Moment hierarchy for a compass–Heisenberg-type model on the doubled face-centred cubic lattice, K = (−1, −1, −1), J = 0.1

Spins 1/2 with Pauli matrices σ = (X, Y, Z) sit on the infinite doubled face-centred cubic lattice (two copies, or layers, joined site by site). Its 3D cell has two sites (A1, A2), and A1(1,0,0) is A1 shifted by (1,0,0) cells. Each cell's 13 bonds form three symmetry classes:
class 1, K₁ = −1: x-bonds A1–A1(1,0,0), A1–A1(0,0,1), A1–A1(1,−1,0), A1–A1(0,1,1), A2–A2(1,0,0), A2–A2(0,0,1), A2–A2(1,−1,0), A2–A2(0,1,1) (in a layer, making separate nets)
class 2, K₂ = −1: y-bonds A1–A1(0,1,0), A1–A1(1,0,1), A2–A2(0,1,0), A2–A2(1,0,1) (in a layer, making sheets)
class 3, K₃ = −1: z-bond A1–A2 (rungs, making dimers)
H = Σ K σᵞᵢσᵞⱼ + J Σ σᵢ·σⱼ counts each bond once, with J = 0.1. Here γ is the bond's own axis. Bound the ground-state energy per site, e.

Bounds and proved ranges are rounded outwards (lower ends down, upper ends up), and a tiny safety margin can shift even round values. Gaps and percentages come from the printed numbers.

Let k₁, k₂, k₃ be the means of ⟨σᵞσᵞ⟩ over each class and c₁, c₂, c₃ those of ⟨σ·σ⟩ over each class. Then e = −4k₁ − 2k₂ − 0.5 k₃ + 0.4 c₁ + 0.2 c₂ + 0.05 c₃. One bond is diagonal in Bell states, with levels 0.7, 1.1, −0.9, −0.9. Term by term, e ≥ −(13/2) × 0.9 = −5.8500.

Any state bounds e from above. These repeat a unit along the given cell vectors, perhaps with commuting or disjoint gates on top, so that interval arithmetic can evaluate them on the infinite lattice.
optimized unit | repeated by | e ≤
two unentangled spins | (1,0,0) (0,1,0) (0,0,1) | −3.45 + 10⁻⁶
two spins with 13 commuting gates exp(−iθSᶻSᶻ), one a bond, in local axes | (1,0,0) (0,1,0) (0,0,1) | −3.5325
one 16-site cluster | (2,0,0) (1,−2,0) (0,1,2) | −3.4872
one 16-site cluster joined by four 4-site gates | (2,0,0) (1,−2,0) (0,1,2) | −3.5029

The matrix ⟨P†Q⟩ over any list of operators is positive semidefinite in every state. A ground state averaged over symmetries keeps its energy, so entries can be equated under translations and 32 point operations, and many vanish or coincide by spin symmetries and time reversal. Optimizing over the remaining entries, or moments, is a semidefinite program, whose dual certificate is verified in interval arithmetic. The list is centred on A1, with 1 included, and reach is the sum of an operator's sites' distances from the centre, in bonds. For example, with A1, A1(1,0,0), A1(0,1,0), A2 as sites 0 to 3, the matrix's real part includes
P \ Q | X₀ | X₁ | X₂ | iZ₀Y₂ | iZ₀Y₃
X₀ | 1 | k₁ | ⟨X₀X₂⟩ | k₂ | ⟨Y₀Y₃⟩
X₁ | k₁ | 1 | k₁ | 0 | 0
X₂ | ⟨X₀X₂⟩ | k₁ | 1 | −⟨Z₀Z₂⟩ | 0
iZ₀Y₂ | k₂ | 0 | −⟨Z₀Z₂⟩ | 1 | ⟨Y₂Y₃⟩
iZ₀Y₃ | ⟨Y₀Y₃⟩ | 0 | 0 | ⟨Y₂Y₃⟩ | 1

rung | operators added (how many) | moments | e ≥ | relative gap to −3.5325 | seconds
1 | X, Y, Z to reach 1 (42); H's own bond strings to reach 1 (39) | 33 | −3.6064 | 2.1% | <0.1
2 | X, Y, Z to reach 3 (606); H's own bond strings to reach 2 (111) | 660 | −3.6064 | 2.1% | 3
3 | other Pauli strings on bonds to reach 2 (222) | 933 | −3.5449 | 0.35% | 6
4 | H's own bond strings to reach 3 (435) | 2610 | −3.5449 | 0.35% | 20

Starting from rung 3's −3.5449, each group of operators is either dropped or extended by one shell:
operators | e ≥ if dropped | next reach (how many) | moments | e ≥ if extended
X, Y, Z | −3.6060 | not run | – | –
H's own bond strings | −3.5449 | 3 (435) | 2610 | −3.5449
other Pauli strings on bonds | −3.6064 | not run | – | –
Dropping other Pauli strings on bonds costs most, 0.0615 or 496% of that rung's gap.

Rung 3 raises the −5.8500 found by hand to −3.5449, with a separate certificate that isn't printed. So −3.5449 ≤ e ≤ −3.5325, which is 0.0825 to 0.0949 below the unentangled state's −3.45. Minimizing and maximizing a mean under rung 3 and e ≤ −3.5325 bounds it too.
symmetry-averaged mean | rung 4, uncertified | best trial state | proved range
k₁ | 0.970 | 0.977 | 0.941 to 0.988
k₂ | 0.088 | 0.070 | 0.051 to 0.128
k₃ | 0.064 | 0.058 | not run
c₁ | 0.965 | 0.976 | not run
c₂ | 0.982 | 0.982 | not run
c₃ | −0.845 | −0.865 | −0.976 to −0.571

At other values of J, rung 3 and a state with commuting gates, its repeating unit and angles chosen afresh for each row, give these bounds, beside some of the rung's uncertified means:
J | e ≥ | e ≤ | relative gap | c₁ | c₂ | c₃
−0.5 | −7.3034 | −7.2949 | 0.12% | 0.99 | 1.00 | 0.99
−0.3 | −6.0125 | −6.0039 | 0.14% | 0.99 | 0.99 | 0.99
−0.1 | −4.7268 | −4.7175 | 0.20% | 0.98 | 0.99 | 0.98
0.3 | −2.7967 | −2.7833 | 0.48% | −0.85 | 0.99 | −0.89
0.5 | −3.2501 | −3.2499 | 0.0062% | −1.00 | 1.00 | −1.00
0.9 | −4.3476 | −4.3297 | 0.41% | −1.08 | 0.97 | −1.10